Bounds on ground-state correlations in the site-dependent Hubbard model on the chain at n = 7/4

Spin-½ electrons move on an infinite one-dimensional lattice with sites A and B in each cell. Each cell's bonds, with the far end's cell offset in brackets, are A–B, B–A(1). Each site has two bonds.

  H = −Σ_bonds t T_ij + Σ_sites U d_i,

with T_ij = Σ_σ (c†_iσ c_jσ + h.c.), n_i = n_i↑ + n_i↓ and d_i = n_i↑ n_i↓. Here t = 1; U = 0 on A; U = 2 on B. There are n = 7/4 electrons per site, or 7/2 per cell, and e is the ground-state energy per site. What can be proved about ⟨d(B0)⟩ and ⟨n(A0)⟩ and about other local means, in any ground state averaged over the translations and point symmetries of H? Sites are named by position, so B1 is site B of cell 1.

Bounds and proved ranges are rounded outwards (lower ends down, upper ends up). Percentages and ratios come from the printed numbers.

Averaging also over spin rotations changes none of the means bounded here. The state's expectation values (moments) have the given density, and obey four more kinds of constraint. Minimizing and maximizing a mean over all symmetric moments that do so is a semidefinite program, whose dual certifies the range.

Positivity: ⟨O†O⟩ ≥ 0 for every O on one bond, and for all linear combinations of the following. Operators are taken from windows: those of radius 0 to 5, counted in bonds, around the site B0 hold 1, 3, 5, 7, 9 and 11 sites. The largest supplies c_i; b_i. That of radius 3 supplies S_i; {n_i, n_i²}; c_i c_i; c†_i c_j; c_i c_j; ñ_i c_j; S_i c_j; c†_i c_j c_j; S_i S_j; S_i c_l. Here a pair i, j is a bond; l is two bonds from i; ñ_i = n_i − 1; b_iσ = (2n_i,−σ − 1)c_iσ; S is the spin. Adjoints and all spin components are included. Positivity is also imposed for all O on the sites A0 B0 A1 and B0 A1 B1. These involve 717 moments and give e ≥ 0.21209.

Energy: a ground state lies below every trial state. Uncorrelated sites, filled at random so as to minimize just the on-site terms, have energy 0.5. A Hartree–Fock state in a quadrupled cell (local spins up to 0.13, hardly any net spin) gives e ≤ 0.22959. Matrix-product states of bond dimension 16, 40 and 100 give e ≤ 0.21889, 0.21840 and 0.21832. So the moments' energy is held below 0.21832.

Stationarity: ⟨[H, O]⟩ = 0 for every number-conserving O. A search among O of low degree gave 32 independent equations with no new moments, raising the bound to 0.21212. Examples follow. We write P_ij = c†_i↑ c†_i↓ c_j↓ c_j↑ + h.c., X_ij = Σ_σ (c†_iσ c_jσ + h.c.) n_i,−σ, Y_ij = Σ_σ (c†_iσ c_jσ + h.c.)(n_i,−σ − n_j,−σ)², S_ij = ½ c†_i σ c_j + h.c. (σ being the Pauli matrices) and R_kij = c†_k↑ c†_k↓ (c_i↓ c_j↑ + c_j↓ c_i↑) + h.c.
O = Σ_σ n_i,−σ c†_iσ c_jσ − h.c., with i = B1, j = A1, gives after merging equivalent terms
  4⟨d(B1)⟩ − ⟨n(A1) n(B1)⟩ + 4⟨S(A1)·S(B1)⟩ + 2⟨P(A1,B1)⟩ + 2⟨X(B1,A1)⟩ + ⟨X(B0,B1)⟩ − 0.5⟨n(B1) T(A1,A2)⟩ + 2⟨S(B1)·S(A1,A2)⟩ + ⟨R(B1,A1,A2)⟩ = 0.
From the best trial state's unrounded means these terms are about 2.59, −3.02, −0.05, 0.02, 0.80, −0.54, 0.23, −0.05 and 0.02, which cancel to two decimals. Without stationarity, the moments found at the lowest and highest ⟨d(B0)⟩ make it −0.28 and 0.27.
O = Σ_σ c†_iσ c_jσ − h.c., with i = B1, j = A1, gives after merging equivalent terms
  −2⟨n(A1)⟩ + 2⟨n(B1)⟩ + 2⟨X(B1,A1)⟩ − ⟨T(A1,A2)⟩ + ⟨T(B0,B1)⟩ = 0.
From the best trial state's unrounded means these terms are about −3.72, 3.28, 0.80, 0.24 and −0.60, which cancel to two decimals. Without stationarity, the moments found at the lowest and highest ⟨d(B0)⟩ make it −0.28 and 0.27.
O = Σ_σ n_i,−σ c†_iσ c_jσ − h.c., with i = A1, j = B1, gives after merging equivalent terms
  4⟨d(A1)⟩ − ⟨n(A1) n(B1)⟩ + 4⟨S(A1)·S(B1)⟩ + 2⟨P(A1,B1)⟩ − ⟨X(A1,B1)⟩ − ⟨X(B1,A1)⟩ + ⟨Y(A1,B1)⟩ + ⟨X(A1,A2)⟩ − 0.5⟨n(A1) T(B0,B1)⟩ + 2⟨S(A1)·S(B0,B1)⟩ + ⟨R(A1,B0,B1)⟩ = 0.
From the best trial state's unrounded means these terms are about 3.45688, −3.01844, −0.04752, 0.01848, −0.40711, −0.39798, 0.05074, −0.23054, 0.58309, −0.04952 and 0.04187, with sum −0.00005. Without stationarity, the moments found at the lowest and highest ⟨d(B0)⟩ make it 0.27 and −0.26.

Stability: the state is a ground state of H − μN for some chemical potential μ, so ⟨O†[H − μN, O]⟩ ≥ 0. This is imposed for linear combinations of one-site operators from the window of radius 3. Since μ is unknown, they have to conserve N. For Hermitian O it is the sum rule ⟨[O, [H, O]]⟩ ≥ 0:
  O = d(B0) gives 2⟨X(B0,A0)⟩ ≥ 0;
  O = n(B0) gives 2⟨T(A0,B0)⟩ ≥ 0.

The table has the proved ranges as constraints are added, and then as some are weakened again.
constraints | ⟨d(B0)⟩ | ⟨n(A0)⟩ | seconds
single bonds and energy | 0.5745 to 0.7128 | 1.7872 to 1.9255 | <0.1
positivity and energy | 0.6087 to 0.6814 | 1.8257 to 1.8945 | 4
+ stationarity | 0.6335 to 0.6565 | 1.8553 to 1.8674 | 4
+ stability | 0.6335 to 0.6565 | 1.8553 to 1.8674 | 4
all four, with the mean-field ceiling 0.22959 | 0.6259 to 0.6677 | 1.8492 to 1.8741 | 4
no energy ceiling | 0.5389 to 0.9695 | 1.5332 to 1.9703 | 3
no energy ceiling and no stability | 0.5389 to 0.9846 | 1.5155 to 1.9703 | 4
For ⟨d(B0)⟩, stationarity narrows the range by 68%. With no ceiling it is 19 times as wide. For ⟨n(A0)⟩, stationarity narrows the range by 82%. With no ceiling it is 36 times as wide.

With all constraints, the proved ranges are these, beside uncertified values.
mean | bonds apart | proved range | best trial state | mean field
⟨n(A0)⟩ | 0 | 1.8553 to 1.8674 | 1.8608 | 1.8585
⟨n(B0)⟩ | 0 | 1.632 to 1.645 | 1.639 | 1.641
⟨d(B0)⟩ | 0 | 0.6335 to 0.6565 | 0.6463 | 0.6569
⟨d(A0)⟩ | 0 | 0.8598 to 0.8682 | 0.8642 | 0.8618
⟨T(A0,B0)⟩ | 1 | 0.415 to 0.439 | 0.428 | 0.427
⟨T(A0,A1)⟩ | 2 | −0.270 to −0.206 | −0.245 | −0.238
⟨T(B0,B1)⟩ | 2 | −0.636 to −0.563 | −0.597 | −0.573
⟨T(A0,B1)⟩ | 3 | 0.229 to 0.381 | 0.323 | 0.292
⟨S(A0)·S(B0)⟩ | 1 | −0.019 to 0.001 | −0.012 | −0.011
⟨S(B0)·S(B1)⟩ | 2 | −0.076 to 0.011 | −0.044 | −0.027
⟨S(A0)·S(A1)⟩ | 2 | −0.011 to 0.002 | −0.006 | −0.005
⟨n(A0) n(B0)⟩ | 1 | 3.004 to 3.028 | 3.018 | 3.018
⟨n(A0) n(A1)⟩ | 2 | 3.431 to 3.481 | 3.454 | 3.445
⟨n(B0) n(B1)⟩ | 2 | 2.562 to 2.686 | 2.641 | 2.633
⟨P(A0,B0)⟩ | 1 | 0.000 to 0.016 | 0.009 | 0.013
⟨P(A0,A1)⟩ | 2 | −0.002 to 0.011 | 0.005 | 0.005

The sign of the spin correlation is left open for ⟨S(A0)·S(B0)⟩, ⟨S(B0)·S(B1)⟩ and ⟨S(A0)·S(A1)⟩. The ranges prove, for instance, ⟨n(A0)⟩ > ⟨n(B0)⟩, ⟨d(A0)⟩ > ⟨d(B0)⟩ and ⟨n(A0) n(A1)⟩ > ⟨n(B0) n(B1)⟩. They exclude the mean-field value of ⟨d(B0)⟩. The energy itself is known to 2.2% of the 0.28168 gained over the uncorrelated sites: 0.21212 ≤ e ≤ 0.21832.